Temple's bound with a proved gap for a 16-site piece of the square lattice in the Hubbard model

The sites, with one orbital each, lie on a square grid:

     1
 2   3   4   5
 6       7   8   9
10  11      12  13
    14  15  16

The 18 nearest-neighbour bonds are 2–3–4–5, 7–8–9, 10–11, 12–13, 14–15–16, 1–3, 2–6, 4–7, 5–8, 6–10, 8–12, 9–13, 11–14 and 12–16. The Hamiltonian is H = −t Σ hᵢⱼ + U Σ nᵢ↑nᵢ↓, where hᵢⱼ = Σσ (c†ᵢσ cⱼσ + h.c.) hops along a bond. Here t = 1 and U = 3, so energies are in units of t.

With four electrons and total spin 0, this finite lattice model has 5,440 multiplets, with energies E₀ ≤ E₁ ≤ …. We bound E₀ from both sides, using only products of the Hamiltonian with vectors.

Bounds are rounded outwards: lower ones (including Temple's ρ) down, and upper ones (the mean energies) up. Differences and percentages come from the printed numbers.

Temple's inequality says that a state with mean energy m and variance σ² gives E₀ ≥ m − σ²/(ρ − m), provided that m < ρ ≤ E₁. It follows from ⟨(H − E₀)(H − ρ)⟩ ≥ 0. A Ritz value for E₁ is an upper bound, so it can't serve as ρ. But the repulsion is positive, so no level Eⱼ falls as U grows, and at U = 0 all are known. The one-electron levels are ±2.576, ±2, ±1.867, ±1.332, ±1.251, ±0.689, ±0.256 and 0 (twice). Listing their occupations from the lowest up, the free singlets begin:

level | occupations | energy
E₀ | 22 | −9.152
E₁ | 211 | −9.019
E₂ | 202 | −8.886
E₃ | 2101 | −8.484
E₄ | 121 | −8.443
E₅ | 21001 | −8.403

The free E₁ gives ρ = −9.019, but at U = 3 the best trial state has m = −8.5458939, which is above it. So start from E₃ ≥ −8.484 and raise U in steps, with the start and the steps planned from the numerical low spectrum up to the final U. Eⱼ ≥ x means that at most j levels lie below x, so finding i of them in a window under x leaves at most j − i below the window, there and at all larger U. Residuals verify each value to 10⁻⁴ (0.04 s in all, without the planning).

U | known | eigenvalues found below that | conclusion
1.65 | E₃ ≥ −8.484 | −8.49492 | E₂ ≥ −8.496
2.7 | E₂ ≥ −8.496 | −8.5006 | E₁ ≥ −8.501

So ρ = −8.501 is valid at U = 3, whereas such a chain from E₂ is estimated to end near −8.89. The trial states are Lanczos vectors grown from the free ground singlet, which has Σ⟨nᵢ↑nᵢ↓⟩ = 0.0045 + 0.0275 + 0.0803 + 0.0534 + 2×0.0143 + 0.0082 + 0.0855 + 0.0173 + 0.0016 + 0.0001 + 0.0518 + 0.0170 + 0.000004 + 0.0003 + 0.0051 ≈ 0.3812, and so m ≈ −9.152 + 3×0.3812. The tridiagonal matrix begins with −8.01, −0.53, 0.03, 3.99, 0.48 on its diagonal and 1.63, 2.97, 5.67, 5.39 beside it. Lehmann's bound is Temple's for the vector of the same Krylov space that makes it highest. Widths are shares of the 0.538 that m gains in all.

Lanczos steps | m ≥ E₀ | σ² | ρ − m | Temple | width | Lehmann | width
0 | −8.008 | 2.66 | −0.493 | no bound | – | no bound | –
1 | −8.348 | 0.368 | −0.153 | no bound | – | no bound | –
2 | −8.398 | 0.215 | −0.103 | no bound | – | no bound | –
3 | −8.425 | 0.0939 | −0.076 | no bound | – | no bound | –
4 | −8.442 | 0.0726 | −0.059 | no bound | – | no bound | –
6 | −8.463 | 0.0383 | −0.038 | no bound | – | no bound | –
8 | −8.477 | 0.0239 | −0.024 | no bound | – | no bound | –
10 | −8.487 | 0.0212 | −0.014 | no bound | – | no bound | –
12 | −8.496 | 0.0244 | −0.005 | no bound | – | no bound | –
15 | −8.5117 | 0.0220 | 0.0107 | −10.57 | 383% | −9.21 | 130%
20 | −8.5308 | 0.0204 | 0.0298 | −9.22 | 128% | −8.620 | 17%
25 | −8.5428 | 0.00593 | 0.0418 | −8.69 | 27% | −8.567 | 4.5%
30 | −8.5457 | 0.000549 | 0.0447 | −8.558 | 2.3% | −8.5499 | 0.78%
40 | −8.5458939 | 0.00000039 | 0.0448939 | −8.545903 | 0.0017% | −8.545899 | 0.00095%

Taking E₀ ≈ −8.5458939, after 25 steps the upper bound is off by 0.0031 and Temple's by 0.14. The inequality allows the admixed states to sit at ρ, 0.0449 above E₀, while their typical excitation energy σ²/(m − E₀) is 0.00593/0.0031 ≈ 1.9. The numerical E₁ ≈ −8.464 in place of ρ would narrow Temple's last bracket by a factor of 1.82. Temple's last bound is −8.545903, and Lehmann's best gives −8.545899 ≤ E₀ ≤ −8.5458939. This singlet is nondegenerate, with the next at least 0.0448939 higher.